BH₂⁶⁺ as an isosceles triangle with an apex of 90°, lowest π state: a two-sided bound from Temple's inequality, with the next level bounded by Sturmians

An electron moves around these fixed nuclei, with positions (x, y, z) in bohr:
  1: charge 5 at (−0.01, 0, 0)
  2: charge 1 at (0.84, 0.85, 0)
  3: charge 1 at (0.84, −0.85, 0)
E is the lowest level that is odd in z. In atomic units, without the constant repulsion between the nuclei, H = −∇²/2 + V, where V is the sum over the nuclei of −(charge)/(distance from the nucleus). The lowest such state is χ = z times a positive function, as it has no nodes beyond those that its symmetry forces. Since ∇²χ = 0, ∇²(χf) = χΔf, where Δf = ∇²f + 2∇χ·∇f/χ.
A variational calculation with many Gaussians gives E ≈ −4.5772 (computed). It guides the search, but the proof does not rely on it. The task is to bound E from both sides, without a basis set. Proved bounds are rounded outwards at each step, and the window comes from the printed bounds.

Let E₁ be the next level among states that are odd in z and even in y, as the lowest one is. On these states (H − E)(H − E₁) ≥ 0, as no level lies between. For a trial state with mean ⟨H⟩ < E₁ and variance σ² = ⟨H²⟩ − ⟨H⟩², that gives
  ⟨H⟩ − σ²/(E₁ − ⟨H⟩) ≤ E ≤ ⟨H⟩ (Temple's inequality).
E₁ may be replaced by a proved lower bound that is still above ⟨H⟩, but not by a variational estimate, which is too high. So first bound E₁ from below.

Let T = (k² − ∇²)/2. By the Birman–Schwinger principle, H has as many levels below −k²/2 as −kT⁻¹V has eigenvalues above k. For one nucleus of charge Z, that operator's eigenvalues are Z/n, and its eigenfunctions are the Sturmians of shell n, which are hydrogen-like orbitals that all have the exponent k. Keep the shells n ≤ N on each nucleus, and raise its other eigenvalues to Z/(N + 1). In the inner product ⟨f|T|g⟩, that gives
  −kT⁻¹V ≤ C + F,
where the number C is the sum of Z/(N + 1) over the nuclei, and F is the sum of Z(1/n − 1/(N + 1)) times the projection on each shell that is kept. F has finite rank, so its eigenvalues are those of a small matrix of the Sturmians' overlaps. These are polynomials times exponentials, such as (1 + kR) exp(−kR) for two 1s Sturmians a distance R apart. If C plus F's second largest eigenvalue on these states is at most k, then E₁ ≥ −k²/2. Each step tries one more shell on each group of nuclei, up to N = 3, and keeps the best if it gains enough. Here are the smallest such k, rounded up, as shells are added, where N is listed for the groups of nuclei {1} and {2, 3}:
  N | size of the matrix | C | k | F's two largest eigenvalues | −k²/2, rounded down
  2, 2 | 2 | 2.333 | 2.48 | 0.883, 0.144 | −3.08
  3, 2 | 4 | 1.917 | 2.42 | 1.302, 0.499 | −2.93
  2, 3 | 5 | 2.167 | 2.39 | 0.986, 0.221 | −2.86 (kept)
  3, 3 | 7 | 1.750 | 2.32 | 1.411, 0.566 | −2.70 (kept)
At k = 2.32, the condition was verified in interval arithmetic, which proves E₁ ≥ −2.7.

Terms that are alike share a coefficient, and are written as sums:
  Σ is over all the nuclei
  Σ_A is over nucleus 1
  Σ_K is over the pairs (1, 2) and (1, 3), 1.2 apart
  Σ_L is over the pair (2, 3), 1.7 apart
Inside a sum, a is the electron's distance from the first nucleus and b from the second. So |∇a| = 1 and Δa = 4/a, and c = ∇a·∇b is the cosine of the angle between the directions to the two nuclei. Also r² = x² + y² + z².

Now take ψ = χP, with P a combination of Slater-like functions, so that Hψ = χ(VP − ΔP/2). The variance is the mean square of Hψ/ψ − ⟨H⟩, the deviation of the local energy. The tables of regions show where that is large, but do not steer the search. Each round scans a fixed list of functions, with exponents and constants sized from the variational calculation, skipping any that are nearly combinations of those in use. Of the candidates that do not raise ⟨H⟩ too far, it keeps the one that gives the least σ². The others shown are sampled afterwards, favouring a low σ² or ⟨H⟩ but leaving out near-ties with the one kept. These rounds are only computed, and the last state is then treated rigorously.

Using the computed E, draw an exponent at random near 0.9√(−2E), and round it. Start with equal orbitals on all the nuclei, P = Σ(exp(−2.9a)).
Then ⟨H⟩ ≈ −3.45 and σ² ≈ 8.5. Temple's correction is about 8.5/0.75 ≈ 11.

Round 1. The variance comes from these regions:
  region | probability | share of σ² | mean deviation there
  within 0.5 of nucleus 1 | 5% | 2% | −1.8
  within 0.5 of nucleus 2 or 3 | 9% | 72% | 7
  in between | 85% | 26% | −0.6
  over 2 from every nucleus | 1% | under 0.5% | −1.0
Some of the candidates have these Laplacians:
  f = Σ_L(ab exp(−2a − 2b)), Δf = Σ_L((4a/b + 4b/a − 12a − 12b + 2c + 8ab − 4ac − 4bc + 8abc) exp(−2a − 2b)).
  f = Σ_K(exp(−2.9a)/(2 + b)), Δf = Σ_K((−11.6/(a(2 + b)) + 8.41/(2 + b) − 4/(b(2 + b)²) + 5.8c/(2 + b)² + 2/(2 + b)³) exp(−2.9a)).
  f = Σ_K(exp(−2.9b)/(1 + a)), Δf = Σ_K((−11.6/(b(1 + a)) + 8.41/(1 + a) − 4/(a(1 + a)²) + 5.8c/(1 + a)² + 2/(1 + a)³) exp(−2.9b)).
  f = Σ_K((a + b) exp(−1.45a − 1.45b)), Δf = Σ_K((4/a − 5.8(a + b)/a + 4/b − 5.8(a + b)/b − 5.8(1 + c) + 4.205(1 + c)(a + b)) exp(−1.45a − 1.45b)).
  f = Σ_K((a − b) exp(−2.9a)), Δf = Σ_K((4/a − 11.6(a − b)/a − 4/b + 5.8(c − 1) + 8.41(a − b)) exp(−2.9a)).
  f = Σ_K(exp(−2.32a − 0.58b)), Δf = Σ_K((−9.28/a − 2.32/b + 0.3364(17 + 8c)) exp(−2.32a − 0.58b)).
With the coefficients that minimize σ² for each of the 90 candidates, the results include:
  function | its coefficient | ⟨H⟩ | σ²
  Σ_L(ab exp(−2a − 2b)) | 47 | −3.621 | 1.78
  Σ_K(exp(−2.9a)/(2 + b)) | 47 | −4.511 | 0.504
  Σ_K(exp(−2.9b)/(1 + a)) | −2.0 | −4.292 | 2.14
  Σ_K((a + b) exp(−1.45a − 1.45b)) | 45 | −4.030 | 1.34
  Σ_K((a − b) exp(−2.9a)) | −2.0 | −4.101 | 5.43
  Σ_K(exp(−2.32a − 0.58b)) | 150 | −4.569 | 0.0598
Keep Σ_K(exp(−2.32a − 0.58b)). Rounded, P = Σ(exp(−2.9a)) + 200 Σ_K(exp(−2.32a − 0.58b)).
Then ⟨H⟩ ≈ −4.569 and σ² ≈ 0.060. Temple's correction is about 0.060/1.9 ≈ 0.032.

Round 2. The variance comes from these regions:
  region | probability | share of σ² | mean deviation there
  within 0.5 of nucleus 1 | 12% | 50% | −0.2
  within 0.5 of nucleus 2 or 3 | 1% | 3% | 0.36
  in between | 86% | 47% | 0.03
  over 2 from every nucleus | 1% | under 0.5% | 0.031
Some of the candidates have these Laplacians:
  f = Σ_L(exp(−0.58a − 2.32b) + exp(−2.32a − 0.58b)), Δf = Σ_L((−2.32/a − 9.28/b + 0.3364(17 + 8c)) exp(−0.58a − 2.32b) + (−9.28/a − 2.32/b + 0.3364(17 + 8c)) exp(−2.32a − 0.58b)).
  f = Σ_K(b exp(−2.9a)), Δf = Σ_K((4/b − 11.6b/a + 8.41b − 5.8c) exp(−2.9a)).
  f = Σ_L(exp(−1.45a − 1.45b)/(a + b)), Δf = Σ_L((−5.8/(a(a + b)) − 5.8/(b(a + b)) + 4.205(1 + c)/(a + b) − 4/(a(a + b)²) − 4/(b(a + b)²) + 5.8(1 + c)/(a + b)² + 4(1 + c)/(a + b)³) exp(−1.45a − 1.45b)).
  f = Σ_A(exp(−10a)), Δf = Σ_A((100 − 40/a) exp(−10a)).
  f = exp(−4√(0.5 + r²)), Δf = (16r²/(0.5 + r²) + 4r²/((0.5 + r²)√(0.5 + r²)) − 20/√(0.5 + r²)) exp(−4√(0.5 + r²)).
With the coefficients that minimize σ² for each of the 89 candidates, the results include:
  function | its coefficient | ⟨H⟩ | σ²
  Σ_L(exp(−0.58a − 2.32b) + exp(−2.32a − 0.58b)) | −2.2 | −4.5713 | 0.0515
  Σ_K(b exp(−2.9a)) | 13 | −4.5748 | 0.00906
  Σ_K((a − b) exp(−2.9a)) | −13 | −4.5756 | 0.0123
  Σ_L(exp(−1.45a − 1.45b)/(a + b)) | −15 | −4.5703 | 0.0552
  Σ_A(exp(−10a)) | 11 | −4.5690 | 0.0507
  exp(−4√(0.5 + r²)) | −55 | −4.5676 | 0.0586
Keep Σ_K(b exp(−2.9a)). Rounded, P = Σ(exp(−2.9a)) + 100 Σ_K(exp(−2.32a − 0.58b)) + 13 Σ_K(b exp(−2.9a)).
Then ⟨H⟩ ≈ −4.5747 and σ² ≈ 0.0091. Temple's correction is about 0.0091/1.9 ≈ 0.0048.
One more round finds a smaller σ², but it is below the search's preset floor on σ², so that state is not kept, and the search stops.

For the last state kept, integration with interval arithmetic on boxes, with separate bounds at the nuclei and far away, gives −4.57486 ≤ ⟨H⟩ ≤ −4.57453 and σ² ≤ 0.00913. Temple's correction is at most 0.00913/1.87 ≤ 0.00489, which proves −4.57975 ≤ E ≤ −4.57453, a window of 0.0052.